Ce³⁵⁺ with a weaker or stronger exclusion principle

Ce³⁵⁺ (vanadium-like cerium) has 23 electrons and a fixed nucleus, with H = Σᵢ(−½∇ᵢ² − 58/rᵢ) + W (continuum, nonrelativistic, atomic units), where W sums 1/rᵢⱼ over 253 pairs. Suppose that the electrons were fermions with g spin states: g = 2 is the real case, and g = 23 has the same lowest energy as bosons. Bound the lowest energy E(g) for g = 1, 2, 4, 6, 8 and 23.

Bounds on energies and on their ratios are rounded outwards (lower ones down, upper ones up). Gaps and percentages come from the printed numbers.

Without W, shell n holds gn² particles at −1682/n²:

g | shell populations | Σ 1/(2n²) | E(g) ≥
1 | 1, 4, 9, 9 | 57/32 | −5993
2 | 2, 8, 13 | 49/18 | −9158
4 | 4, 16, 3 | 25/6 | −14017
6 | 6, 17 | 41/8 | −17241
8 | 8, 15 | 47/8 | −19764
23 | 23 | 23/2 | −38686

Smearing the 23 electrons to Gaussians of width s lowers their repulsion, and their difference from a screening charge (charges q shaped like exp(−r²/a²)) has a positive Coulomb energy. Dropping that square gives Onsager's inequality W ≥ Σᵢu(rᵢ) − D, with u(r) = maxₛ[Σq erf(r/√(a² + s²))/r − 1/(√(2π)s)] and D = ΣΣqq′/√(π(a² + a′²)). That leaves independent electrons, whose lowest levels we add up. This holds for every g, with g(2l + 1) places in each level of −½∇² − 58/r + u.

For g = 1, (q, a) = (1.2, 0.036), (3.4, 0.085), (7.3, 0.18), (11, 0.42) gives D ≤ 879.78 and, per electron, the lower bounds 1s −1554.02, 2s −319.40, 2p³ −313.73, 3s −115.96, 3p³ −112.96, 3d⁵ −107.10, 4s −56.49, 4p³ −55.00, 4d⁵ −52.19, so E(1) ≥ −4287.39 − 879.78 ≥ −5168. Hartree–Fock for 1s 2s 2p³ 3s 3p³ 3d⁵ 4s 4p³ 4d⁵ gives E(1) ≤ −5106.

For g = 2, (q, a) = (1.9, 0.027), (6.9, 0.08), (14.1, 0.23) gives D ≤ 1392.16 (the unrounded sum of self-energies near 53.3, 237, 345 and cross terms near 175, 131, 451) and, per electron, the lower bounds 1s² −1489.59, 2s² −286.21, 2p⁶ −275.87, 3s² −102.41, 3p⁶ −98.05, 3d⁵ −90.26, so E(2) ≥ −6451.24 − 1392.16 ≥ −7844. Hartree–Fock for [Ar] 3d⁵ gives E(2) ≤ −7713.

For g = 4, (q, a) = (2.4, 0.019), (3.6, 0.049), (12.5, 0.097), (4.4, 0.25) gives D ≤ 2244.33 and, per electron, the lower bounds 1s⁴ −1393.97, 2s⁴ −250.44, 2p¹² −233.19, 3s³ −93.79, so E(4) ≥ −9657.29 − 2244.33 ≥ −11902. Hartree–Fock for 1s⁴ 2s⁴ 2p¹² 3s³ gives E(4) ≤ −11646.

For g = 6, (q, a) = (1.7, 0.014), (3.7, 0.028), (10.4, 0.08), (7.2, 0.14) gives D ≤ 2781.86 and, per electron, the lower bounds 1s⁶ −1340.50, 2s⁶ −235.98, 2p¹¹ −216.41, so E(6) ≥ −11839.39 − 2781.86 ≥ −14622. Hartree–Fock for 1s⁶ 2s⁶ 2p¹¹ gives E(6) ≤ −14283.

For g = 8, (q, a) = (2.5, 0.014), (4.8, 0.028), (9.3, 0.085), (6.4, 0.14) gives D ≤ 3110.13 and, per electron, the lower bounds 1s⁸ −1303.94, 2s⁸ −231.88, 2p⁷ −211.60, so E(8) ≥ −13767.76 − 3110.13 ≥ −16878. Hartree–Fock for 1s⁸ 2s⁸ 2p⁷ gives E(8) ≤ −16474.

For g = 23, (q, a) = (3.2, 0.011), (12.5, 0.023), (7.2, 0.044) gives D ≤ 7940.63 (the unrounded sum of self-energies near 371, 2710, 470 and cross terms near 1770, 573, 2045) and, per electron, the lower bounds 1s²³ −1011.68, so E(23) ≥ −23268.64 − 7940.63 ≥ −31210. Hartree–Fock for 1s²³ gives E(23) ≤ −30135. By hand, 23 copies of exp(−ζr) with ζ = 58 − 5 × 22/16 = 51.125 give −23ζ²/2 ≤ −30058.

Each gap, split by evaluating the steps in the determinant, against its exchange and self-interaction energy X (uncertified):

g | gap | gap/upper bound's size | smearing loss | dropped square | the rest | X | gap/X
1 | 62 | 1.2% | 23 | 38 | 1 | 114 | 0.54
2 | 131 | 1.7% | 59 | 71 | 1 | 146 | 0.90
4 | 256 | 2.2% | 118 | 135 | 3 | 187 | 1.4
6 | 339 | 2.4% | 155 | 180 | 4 | 211 | 1.6
8 | 404 | 2.5% | 183 | 218 | 3 | 223 | 1.8
23 | 1075 | 3.6% | 453 | 611 | 11 | 360 | 3.0

Thomas–Fermi theory would make E proportional to g^(2/3), which ratios of the bounds can test.

g | (g/2)^(2/3) | E(g)/E(2), certified | that scaling is
1 | 0.630 | 0.650 to 0.671 | too small
4 | 1.587 | 1.484 to 1.544 | too large
6 | 2.080 | 1.820 to 1.896 | too large
8 | 2.520 | 2.100 to 2.189 | too large
23 | 5.095 | 3.841 to 4.047 | too large

So the exclusion principle costs Ce³⁵⁺ between 22291 and 23497 hartree.